A moment hierarchy for spins 5/2 on a polyhedron of 6 triangles and 5 hexagons

All 15 sites have spin s = 5/2. H = Σ J Sᵢ·Sⱼ over 24 bonds:
J = 1 on the path 1–2–…–15, 1–3, 1–15, 2–11, 3–5, 4–9, 6–14, 7–14, 8–10, 10–12, 13–15
It has 4.7×10¹¹ states and 12 site symmetries. Enclose its ground-state energy E₀.

Bounds are rounded outwards (lower ones down, upper ones up). Gaps and percentages come from the printed bounds.

Luttinger–Tisza. The matrix J has det(x − J) = (x + 2)⁴(x + 1)²(x − 1)²(x − 2)(x² − 2x − 4)(x² − 2x − 1)². Its lowest eigenvalue is −2 (4-fold), so J + μ ⪰ 0 for μ = 2. Then H + ½Σ μSᵢ² is a sum of squares, and E₀ ≥ −½Σ μ s(s+1) = −½(15×2×8.75) ≥ −131.25. With s² instead, unentangled states have ⟨H⟩ ≥ −93.75.

Or split H into solvable pieces and their symmetry images, and add up the minima. S(A) sums the spins on the sites A:
  0.5 S(1,2,3)² ≥ 0.5×(1/2)×(3/2) = 0.375; likewise S(3,4,5)², S(6,7,14)², S(8,9,10)², S(10,11,12)² and S(13,14,15)²
  S₁·S₁₅ ≥ −(5/2)×(5/2 + 1) = −8.75; likewise S₂·S₁₁, S₄·S₉, S₅·S₆, S₇·S₈ and S₁₂·S₁₃
Subtract the squares' s(s+1) terms, 9×8.75 = 78.75. So E₀ ≥ 6×0.375 − 6×8.75 − 78.75 = −129. Luttinger–Tisza's optimum would make 0.5 S(1,2,3)² ≈ 0.00, below its minimum.

Matrix-product states of spin 1/2 keeping 10, 30, 100 and 300 multiplets (52 s) certify E₀ ≤ −102.66, −107.13, −108.54 and −108.91. From below, minimize ⟨H⟩ over moments that obey ⟨O†O⟩ ≥ 0 for O in a growing span of operators, and two commutator conditions that any ground state meets. Quadratics are Sᵢ·Sⱼ, Sᵢ×Sⱼ and the symmetric traceless tensors SᵢᵃSⱼᵇ (also with i = j). Gaps are relative to the best trial energy, −108.91:
  the identity and the 15 spins, which is Luttinger–Tisza with the best μ (13 moments, <0.1 s): E₀ ≥ −131.25, gap 21%
  + quadratics on the 24 bonds (132 moments, <0.1 s): E₀ ≥ −113.71, gap 4.4%
  + quadratics on 60 pairs within distance 2 (404 moments, 0.5 s): E₀ ≥ −112.82, gap 3.6%
  + quadratics on all 105 pairs (523 moments, 0.9 s): E₀ ≥ −112.66, gap 3.4%
  + ⟨[H, Sᵢ·Sⱼ×Sₖ]⟩ = 0 (523 moments, 0.8 s): E₀ ≥ −112.56, gap 3.4%
  + ⟨[O†, [H, O]]⟩ ≥ 0 (523 moments, 3 s): E₀ ≥ −112.08, gap 2.9%
  + Sᵢ(Sⱼ·Sₖ) and Sᵢ·Sⱼ×Sₖ on connected sites (1827 moments, 6 s): E₀ ≥ −110.83, gap 1.8%
So −7.389 ≤ E₀/15 ≤ −7.260. Entanglement gains at least −93.75 + 108.91 = 15.16, and the enclosure's width, 1.92, is 13% of that.

The quadratics gain 18.59 in reaching −112.66. That bound falls to −113.93 (7% of the gain lost) without Sᵢ·Sⱼ, falls to −128.26 (84% of the gain lost) without Sᵢ×Sⱼ and barely changes without the tensors.

Uncertified mean ⟨Sᵢ·Sⱼ⟩ in the last relaxation (trial state in brackets), for 72 of the 105 pairs:
  distance 1: −3.59 (−3.62) on 6 pairs like 1–2, −3.74 (−3.63) on 12 pairs like 1–3, −7.41 (−7.28) on 6 pairs like 1–15
  distance 2: 1.08 (−0.85) on 6 pairs like 1–4, 2.01 (3.77) on 6 pairs like 1–5, 2.96 (2.96) on 12 pairs like 1–11, 3.03 (2.80) on 12 pairs like 1–14
  distance 3: −2.01 (−3.75) on 6 pairs like 1–6
  distance 4: 0.92 (−1.03) on 6 pairs like 1–8
The pieces' gap of 18% arises as the trial state's unrounded correlations give 0.5 S(1,2,3)² ≈ 2.2 against 0.375 and S₁·S₁₅ ≈ −7.3 against −8.75.

With ⟨H⟩ at most the trial energy, quadratics and commutators certify that in any ground state ⟨Sᵢ·Sⱼ⟩, averaged over the 6 pairs like 1–2, is in [−5.42, −0.69], out of [−8.75, 6.25]. Likewise S(S+1) ≤ 18.9, so the total spin is at most 7/2.